Critical couplings of the tail 1/r³ + 1/r⁶ outside a hard core, from Birman–Schwinger traces

In the continuum in three dimensions, H = −∇² − g v(r) (ħ = 1, mass ½), with v(r) = 1/r³ + 1/r⁶ outside a hard core at r = 1, where the wavefunction vanishes. Bound states with ℓ = 0 appear at couplings g₁ < g₂ < …. Bound the first two from the sums Tₙ = Σⱼ gⱼ⁻ⁿ, then repeat for ℓ = 1 and for ℓ = 2.

Bounds are rounded outwards (lower ones down, upper ones up). Percentages come from the printed numbers.

At zero energy the decaying radial function is f/r, with f″ = −g v f and f(∞) = 1. It fits the core when the Jost function D(g) = f(1) vanishes. In f = Σ(−g)ⁿfₙ, with f₀ = 1, the step from v fₙ to fₙ₊₁ turns r^(−p) into r^(2−p)/((p − 2)(p − 1)). With D = Σ(−g)ⁿdₙ:

v f₀ = 1/r³ + 1/r⁶
f₁ = 1/(2r) + 1/(20r⁴)
d₁ = 1/2 + 1/20 = 11/20 = 0.55
v f₁ = 1/(2r⁴) + 11/(20r⁷) + 1/(20r¹⁰)
f₂ = 1/(12r²) + 11/(600r⁵) + 1/(1440r⁸)
d₂ = 1/12 + 11/600 + 1/1440 = 737/7200 ≈ 0.1023611
v f₂ = 1/(12r⁵) + 61/(600r⁸) + 137/(7200r¹¹) + 1/(1440r¹⁴)
f₃ = 1/(144r³) + 61/(25200r⁶) + 137/(648000r⁹) + 1/(224640r¹²)
d₃ = 1/144 + 61/25200 + 137/648000 + 1/224640 = 1129939/117936000 ≈ 0.009580951
d₄ ≈ 0.0005395860, d₅ ≈ 0.00002029104, d₆ ≈ 5.455536×10⁻⁷

Decimals are shown rounded, and later steps use unrounded values. D is the determinant Π(1 − g/gⱼ) of a positive kernel, so T₁ = d₁, T₂ = d₁T₁ − 2d₂, and so on by Newton's identities:

T₂ = 121/400 − 737/3600 = 22/225 ≈ 0.09777778
T₃ = 121/2250 − 8107/144000 + 1129939/39312000 = 25771/982800 ≈ 0.02622202
T₄ ≈ 0.014422110 − 0.010008642 + 0.005269523 − 0.002158344 ≈ 0.007524647
T₅ ≈ 0.002195928, T₆ ≈ 0.0006438882

Positivity means Tₙ^(−1/n) < g₁ < Tₙ₋₁/Tₙ. By Bonferroni's inequalities, the first zero of D cut off at order n is a lower bound for odd n and an upper one for even n. A validated node count gives 3.403527 < g₁ < 3.403528, and brackets give each printed bound's relative error, from the middle of that interval.

n | Tₙ^(−1/n) | Tₙ₋₁/Tₙ | zero at order n
1 | 1.81 (47%) | none | 1.81 (47%)
2 | 3.19 (6.3%) | 5.63 (65%) | none
3 | 3.365 (1.1%) | 3.73 (9.6%) | 3.06 (10%)
4 | 3.3953 (0.24%) | 3.485 (2.4%) | 3.491 (2.6%)
5 | 3.4015 (0.060%) | 3.427 (0.69%) | 3.3966 (0.20%)
6 | 3.40302 (0.015%) | 3.4105 (0.20%) | 3.40402 (0.014%)

Four traces also define a 2×2 Ritz problem, (T₁ − gT₂)(T₃ − gT₄) = (T₂ − gT₃)², or g² − 32.70317g + 100.9702 = 0. Its roots G₁ ≈ 3.4518 and G₂ ≈ 29.251 give g₁ ≤ 3.452, 1.7 times closer than T₃/T₄, and g₂ ≤ 29.3. Taking G₂⁻⁴ ≈ 1.37×10⁻⁶ out of T₄ raises that trace's bound from 3.39530 to g₁ ≥ 3.39545, which removes 1.8% of its error. Taking G₁⁻² ≈ 0.083928 out of T₂ gives g₂ ≥ 8.4, which is 24% below the node count's g₂ ≈ 10.998.

For ℓ = 1, the divisor is (p − 2)(p + 1):
v f₀ = 1/r³ + 1/r⁶
f₁ = 1/(4r) + 1/(28r⁴)
d₁ = 1/4 + 1/28 = 2/7 ≈ 0.2857143
v f₁ = 1/(4r⁴) + 2/(7r⁷) + 1/(28r¹⁰)
f₂ = 1/(40r²) + 1/(140r⁵) + 1/(2464r⁸)
d₂ = 1/40 + 1/140 + 1/2464 = 401/12320 ≈ 0.03254870
v f₂ = 1/(40r⁵) + 9/(280r⁸) + 93/(12320r¹¹) + 1/(2464r¹⁴)
f₃ = 1/(720r³) + 1/(1680r⁶) + 31/(443520r⁹) + 1/(443520r¹²)
d₃ = 1/720 + 1/1680 + 31/443520 + 1/443520 = 19/9240 ≈ 0.002056277
d₄ = 113723/1363281920
T₂ = 4/49 − 401/6160 = 713/43120 ≈ 0.01653525
T₃ = 713/150920 − 401/43120 + 19/3080 = 481/301840 ≈ 0.001593560
T₄ = 481/1056440 − 285913/531238400 + 19/32340 − 113723/340820480 ≈ 0.0001709353
Then g² − 78.35082g + 633.6984 = 0, so 8.746 ≤ g₁ ≤ 9.16 and, from T₃, 15.0 ≤ g₂ ≤ 69.2.

For ℓ = 2, the divisor is (p − 2)(p + 3):
v f₀ = 1/r³ + 1/r⁶
f₁ = 1/(6r) + 1/(36r⁴)
d₁ = 1/6 + 1/36 = 7/36 ≈ 0.1944444
v f₁ = 1/(6r⁴) + 7/(36r⁷) + 1/(36r¹⁰)
f₂ = 1/(84r²) + 7/(1800r⁵) + 1/(3744r⁸)
d₂ = 1/84 + 7/1800 + 1/3744 = 10523/655200 ≈ 0.01606074
v f₂ = 1/(84r⁵) + 199/(12600r⁸) + 389/(93600r¹¹) + 1/(3744r¹⁴)
f₃ = 1/(2016r³) + 199/(831600r⁶) + 389/(11793600r⁹) + 1/(763776r¹²)
d₃ = 1/2016 + 199/831600 + 389/11793600 + 1/763776 = 484951/630115200 ≈ 0.0007696228
d₄ ≈ 0.00002449824
T₂ = 49/1296 − 10523/327600 = 1048/184275 ≈ 0.005687152
T₃ = 262/236925 − 10523/3369600 + 484951/210038400 = 16547/56710368 ≈ 0.0002917809
T₄ ≈ 0.000056735167 − 0.000091339903 + 0.000149648870 − 0.000097992971 ≈ 0.00001705116
Then g² − 139.9149g + 2060.700 = 0, so 15.56 ≤ g₁ ≤ 16.73 and, from T₃, 23.3 ≤ g₂ ≤ 123.2.

In these two cases node counts give g₁ ≈ 8.8228 and 15.805, and g₂ ≈ 20.879 and 32.755, so g₂/g₁ goes from 3.23 to 2.37 and 2.07. Bargmann's 1/T₁ now falls short of g₁ by 60% and 67%, and T₂^(−1/2) by 12% and 16%. These intervals don't order the second ℓ = 0 level and the first ℓ = 2 level, which the node count puts at g ≈ 10.998 and 15.805.